A massless particle in a sum of two powers: local-energy bounds for a nonlocal operator

In the continuum in three dimensions (ħ = c = 1), H = |p| + V(r), where |p| = √(−∇²) and V = r^(5/2) + 15r. Bound the lowest level E for ℓ = 0, ℓ = 1 and ℓ = 3. Gaps are relative to the kinetic energy.

Bounds are rounded outwards (lower ones down, upper ones up). Gaps come from the printed numbers.

Dividing out r^ℓ turns each sector into the radial problem in D = 3 + 2ℓ dimensions. The kernel of |p| is negative off the diagonal, so Barta's inequality survives: E ≥ inf L, with L = V + (|p|ψ)/ψ, for any positive ψ. Take ψ = z^h Q(z), with z = a²/(a² + r²), h = (D + 1)/2 and a polynomial Q. Since z^h is the Poisson kernel, |p| acts on it by a derivative in a, and further derivatives give |p|z^(h+j) = z^h Tⱼ(z)/a, with T₀ = 2hz − 1 and Tⱼ₊₁ = Tⱼ + [Tⱼ/2 − (1 − z)(hTⱼ + zTⱼ′)]/(h + j). For each number of terms, a is chosen anew and linear programs choose Q, which is rounded to integers, and interval arithmetic proves each infimum. The tables show L at a few radii, the Ritz upper bound from the same functions, and the gap between the two bounds.

For ℓ = 0, D = 3, and the recursion starts with T₀ = −1 + 4z, T₁ = −1/4 − 2z + 6z², T₂ = −1/8 − z/2 − 3z² + 8z³ and T₃ = −5/64 − z/4 − 3z²/4 − 4z³ + 10z⁴.
- a = 0.3 and Q = 1 give L = V + (−10 + 40z)/3 ≥ 7.5, tightest at r ≈ 0.40. This ψ has ⟨|p|⟩ = 5 and ⟨V⟩ ≈ 3.8807.
- a = 0.4 and Q = 3 + 2z give L = V + (−35 + 80z + 120z²)/(4Q) ≥ 8.25, tightest at r ≈ 0 and 0.37.
- a = 0.25 and Q = 11 − 16z + 8z² give L = V + (−32 + 288z − 480z² + 256z³)/Q ≥ 8.43, tightest at r ≈ 0.16 and 0.38.
- a = 0.4 and Q = 1 + 9289z − 12076z² + 5645z³ give L = V + (−401525 − 4463120z + 28073040z² − 38140160z³ + 18064000z⁴)/(128Q) ≥ 8.55, tightest at r ≈ 0 and 0.28.
- a = 0.3 and Q = 5 + 678z − 2198z² + 3185z³ − 2264z⁴ + 642z⁵ give L ≥ 8.662, tightest at r ≈ 0.24 and 0.48.
terms | L(0.05) | L(0.15) | L(0.3) | L(0.6) | L(1.5) | lower | upper | gap | lower bound's time
1 | 10.39 | 9.59 | 7.88 | 8.61 | 22.44 | 7.5 | 8.881 | 31% | 8 ms
2 | 8.81 | 8.96 | 8.37 | 9.35 | 22.93 | 8.25 | 8.785 | 12% | 0.1 s
3 | 10.29 | 8.44 | 8.53 | 9.38 | 22.93 | 8.43 | 8.792 | 8.2% | 0.2 s
4 | 9.01 | 8.80 | 8.56 | 9.00 | 17.18 | 8.55 | 8.712 | 3.7% | 0.3 s
6 | 8.866 | 8.703 | 8.688 | 8.798 | 17.139 | 8.662 | 8.7111 | 1.1% | 0.4 s
With up to eight terms Ritz reaches 8.7109, which leaves a gap of 1.1% of the kinetic energy, itself about 4.40.

For ℓ = 1, D = 5, and the recursion starts with T₀ = −1 + 6z, T₁ = −1/6 − 2z + 8z², T₂ = −1/16 − 3z/8 − 3z² + 10z³ and T₃ = −1/32 − 3z/20 − 3z²/5 − 4z³ + 12z⁴.
- a = 0.4 and Q = 1 give L = V + (−5 + 30z)/2 ≥ 11, tightest at r ≈ 0.46. This ψ has ⟨|p|⟩ = 25/4 and ⟨V⟩ ≈ 5.5473.
- a = 0.5 and Q = 1 + 3z give L = V + (−3 + 48z²)/Q ≥ 11.25, tightest at r ≈ 0 and 0.47.
- a = 0.3 and Q = 16 − 30z + 17z² give L = V + (−965 + 11970z − 23280z² + 13600z³)/(24Q) ≥ 11.36, tightest at r ≈ 0.20 and 0.49.
- a = 0.4 and Q = 2 + 7z − 15z² + 8z³ give L = V + (−595 + 582z + 23088z² − 43680z³ + 23040z⁴)/(96Q) ≥ 11.54, tightest at r ≈ 0.22 and 0.48.
- a = 0.5 and Q = 1 + 1889z + 18555z² − 39238z³ + 27123z⁴ − 5158z⁵ give L ≥ 11.622, tightest at r ≈ 0, 0.28 and 0.56.
terms | L(0.08) | L(0.2) | L(0.4) | L(1) | L(2) | lower | upper | gap | lower bound's time
1 | 13.12 | 12.52 | 11.10 | 15.57 | 33.73 | 11 | 11.798 | 13% | 9 ms
2 | 12.06 | 12.13 | 11.35 | 15.32 | 33.25 | 11.25 | 11.733 | 8.1% | 0.1 s
3 | 15.82 | 11.36 | 11.51 | 15.61 | 33.72 | 11.36 | 11.743 | 6.5% | 0.2 s
4 | 12.67 | 11.57 | 11.59 | 15.30 | 33.15 | 11.54 | 11.689 | 2.5% | 0.2 s
6 | 12.171 | 11.744 | 11.664 | 13.142 | 22.61 | 11.622 | 11.6848 | 1.1% | 0.3 s
With up to eight terms Ritz reaches 11.6847, which leaves a gap of 1.1% of the kinetic energy, itself about 5.93.

For ℓ = 3, D = 9, and the recursion starts with T₀ = −1 + 10z, T₁ = −1/10 − 2z + 12z², T₂ = −1/40 − z/4 − 3z² + 14z³ and T₃ = −1/112 − z/14 − 3z²/7 − 4z³ + 16z⁴.
- a = 0.5 and Q = 1 give L = V + (−2 + 20z) ≥ 15.47, tightest at r ≈ 0.60. This ψ has ⟨|p|⟩ = 9 and ⟨V⟩ ≈ 7.28502.
- a = 0.6 and Q = 3 + 4z give L = V + (−17 + 110z + 240z²)/(3Q) ≥ 15.79, tightest at r ≈ 0.56.
- a = 0.5 and Q = 11 − 17z + 8z² give L = V + (−19 + 284z − 456z² + 224z³)/Q ≥ 15.89, tightest at r ≈ 0.47.
- a = 0.5 and Q = 1 + 14z − 31z² + 18z³ give L = V + (−50 − 323z + 7092z² − 14168z³ + 8064z⁴)/(14Q) ≥ 16, tightest at r ≈ 0.33 and 0.62.
- a = 0.6 and Q = 3 − 82z + 939z² − 1977z³ + 1629z⁴ − 468z⁵ give L ≥ 16.101, tightest at r ≈ 0.39 and 0.65.
terms | L(0.1) | L(0.3) | L(0.6) | L(1.2) | L(3) | lower | upper | gap | lower bound's time
1 | 18.73 | 17.26 | 15.48 | 20.54 | 59.13 | 15.47 | 16.286 | 9.9% | 8 ms
2 | 16.85 | 16.62 | 15.81 | 20.86 | 59.28 | 15.79 | 16.200 | 5.0% | 0.1 s
3 | 16.92 | 15.99 | 16.02 | 21.17 | 59.48 | 15.89 | 16.178 | 3.5% | 0.2 s
4 | 21.09 | 16.03 | 16.01 | 20.03 | 57.75 | 16 | 16.144 | 1.7% | 0.2 s
6 | 16.902 | 16.193 | 16.108 | 17.733 | 49.77 | 16.101 | 16.1395 | 0.47% | 0.3 s
With up to eight terms Ritz reaches 16.1395, which leaves a gap of 0.47% of the kinetic energy, itself about 8.23.

The step from ℓ = 0 to ℓ = 1 is between 2.91 and 3.03.